An off-centre donor in a parabolic well and a perpendicular magnetic field

The confinement has ω_z = 0.25, and B = 0.2 lies along z. In effective atomic units and without spin, H = ½(p + A)² + 0.03125(z − 1)² − 1/r, with A = (−0.1y, 0.1x, 0). Enclose E, the lowest level with L_z = m = −3, in the 3D continuum.

Bounds, including intermediate ones, are rounded outwards (lower ones down, upper ones up), and each ε up to which W ≥ 0 is proved is rounded down. Gaps and percentages come from the printed numbers.

In this sector H = H₀ − 1/r with H₀ = ½p² + 0.005ρ² + 0.03125z² − 0.0625z − 0.26875, where ρ² = x² + y². Its transverse frequency is 0.1. Its spectrum in the sector starts at E₀ = 4·0.1 + 0.5·0.25 − 0.3 = 0.225.

Dropping the harmonic terms leaves the Coulomb level n = 4, so E ≥ −1/32 − 0.3. By the diamagnetic inequality, 0.485(p + A)² − 1/r ≥ −0.5/0.97. The rest of H is at least 0.0246, so E ≥ −0.4909. The tangent 0.005ρ² ≥ 0.2568 − 3.29875/ρ² turns |m| = 3 into 1.55 and n into 2.55, so dropping the well in z, E ≥ −0.1201. Giving 0.155p² to the attraction puts its level n = 4 at −0.03125/0.31. Then H₀ − 0.155p² starts at 0.525·√0.69 − 0.3 ≥ 0.1360. Together, E ≥ 0.0351. From above, the trial function r³ e^(−λr) with nℓ = 4f has ⟨H⟩ = 0.5λ² − 0.25λ − 0.26875 + 0.178125/λ², and λ = 0.84 gives E ≤ 0.1265.

To prove E ≥ ε, show that H − ε has no negative eigenvalue. For a share t of the kinetic energy, write H − ε = [t(p² + λ²)/2 − 1/r] + W. The bracket is diagonal in the Sturmians, which are Coulomb functions with the common exponent λ and ⟨1/r⟩ = 1. Its entries are tλn − 1, with n = radial nodes + ℓ + 1, so only the first few are negative. If W ≥ 0, then W ≥ WP(PWP)⁻¹PW for any projector P (Aronszajn), and with P on a few Sturmians that leaves a finite matrix. For one function φ, with w = ⟨s, Wφ⟩ on each Sturmian s, the determinant changes sign, so that one negative eigenvalue is lifted, if ⟨φ, Wφ⟩ + Σw²/(tλn − 1) < 0. Sturmians left out of a table have w = 0.

Take t = 0.2311, λ = 1 and ε = 0.0445. Then H₀ − 0.11555p² starts at 0.525·√0.7689 − 0.3 ≥ 0.16035. That is at least ε + tλ²/2 = 0.16005, so W ≥ 0. For the single Sturmian φ with nℓ = 4f,
  Wφ = [3.0756/r − 0.81325 + 0.005ρ² + 0.03125z² − 0.0625z]φ.
The table has each operator's element between s and φ at λ = 1. By scaling, w is their sum with the weights −0.81325, 0.005, 0.03125 and −0.0625, plus 3.0756 for s = φ.
s (nℓ) | overlap | ρ² | z² | z | w | tλn − 1 | w²/(tλn − 1)
4f | 4 | 80 | 10 | 0 | 0.5351 | −0.0756 | −3.787
5f | −√2 | −60√2 | −15√2/2 | 0 | 0.3944 | 0.1555 | 1.000
5g | 0 | 0 | 0 | 5√2 | −0.4419 | 0.1555 | 1.256
6f | 0 | 40 | 5 | 0 | 0.3563 | 0.3866 | 0.3284
6g | 0 | 0 | 0 | −√5 | 0.1398 | 0.3866 | 0.05055
6h | 0 | −8√5 | 8√5 | 0 | 0.4696 | 0.3866 | 0.5704
7f | 0 | −4√30/3 | −√30/6 | 0 | −0.06504 | 0.6177 | 0.006848
7h | 0 | 4√15/3 | −4√15/3 | 0 | −0.1356 | 0.6177 | 0.02977
The last column and ⟨φ, Wφ⟩ = 0.5351 add up to −0.0099 < 0. That lifts the bracket's only negative entry, so E ≥ 0.0445.

Now P takes all Sturmians with n ≤ N. The upper bound is Rayleigh–Ritz's in the same shells, with its own λ, and both are checked in interval arithmetic.
N | functions | λ | t | lower | upper | gap/binding | seconds, given λ
4 | 1 | 1 | 0.231 | 0.0442 | 0.127 | 0.47 | 0.01
5 | 3 | 0.85 | 0.277 | 0.0463 | 0.078 | 0.18 | 0.01
6 | 6 | 1 | 0.2273 | 0.0478 | 0.063 | 0.086 | 0.01
8 | 15 | 1 | 0.2266 | 0.04832 | 0.0503 | 0.011 | 0.02
10 | 28 | 1.2 | 0.1773 | 0.048435 | 0.04867 | 0.0013 | 0.02
13 | 55 | 1.5 | 0.1264 | 0.0484825 | 0.0484913 | 5.0e-5 | 0.06
17 | 105 | 2 | 0.07783 | 0.04848722 | 0.048487676 | 2.6e-6 | 0.06
23 | 210 | 2 | 0.077 | 0.04848764870 | 0.04848764891 | 1.2e-9 | 0.07
λ and t are only roughly tuned in each row, so a row can do worse than an earlier bound. The binding energy obeys 0.17651235109 ≤ E₀ − E ≤ 0.17651235130, and relative gaps use its lower end. The earlier lower bounds fall short of the best upper one by 215% (free atom), 306% (diamagnetic inequality), 95.5% (tangent), 7.6% (shared kinetic energy) and 2.3% (one-function projection). For a host like InP (mass 0.08, permittivity 12.5) the energy unit is 13.9 meV, so this level lies about 2.45 meV below E₀ at 1.93 T.

Keeping only the lowest angular momenta, at N = 13 and the same λ, with t searched afresh:
max ℓ | its weight in ψ at N = 23 (uncertified) | lower | upper
3 | 0.8749 | 0.033 | 0.106
4 | 0.0854 | 0.0462 | 0.067
5 | 0.0272 | 0.04788 | 0.0570
6 | 0.0107 | 0.04836 | 0.0500
7 | 8.4e-4 | 0.04842 | 0.0496

At N = 13 and λ = 1.5, a small t leaves more Sturmians with tλn < 1, and a large t makes W ≥ 0 fail sooner:
t | 1/(tλ) | W ≥ 0 is proved up to ε = | lower
0.01 | 66.7 | 0.2111 | none found
0.03 | 22.2 | 0.1833 | none found
0.07 | 9.52 | 0.1275 | 0.04835
0.1264 | 5.27 | 0.04849 | 0.0484825
0.25 | 2.67 | −0.1266 | −0.127

The best Ritz function's moments (uncertified), with the first trial's in brackets, are ⟨1/r⟩ ≈ 0.187 (0.210), ⟨ρ²⟩ ≈ 32.5 (28.3), ⟨z²⟩ ≈ 2.74 (3.54) and ⟨z⟩ ≈ 0.908 (0).

Other levels, bounded the same way:
sector | level | lower | upper | level − E ≥ | ≤
m = 0 | 1 | −0.43759 | −0.43758 | −0.48608 | −0.48606
m = −1 | 1 | −0.07113 | −0.07110 | −0.11962 | −0.11958
m = −2 | 1 | 0.01057 | 0.01058 | −0.03792 | −0.03790

Varying B:
B | E₀ | binding at least | at most
0.07 | 0.16 | 0.11330 | 0.11331
0.14 | 0.195 | 0.15161 | 0.15163
0.2 | 0.225 | 0.17651 | 0.17652
0.28 | 0.265 | 0.20372 | 0.20373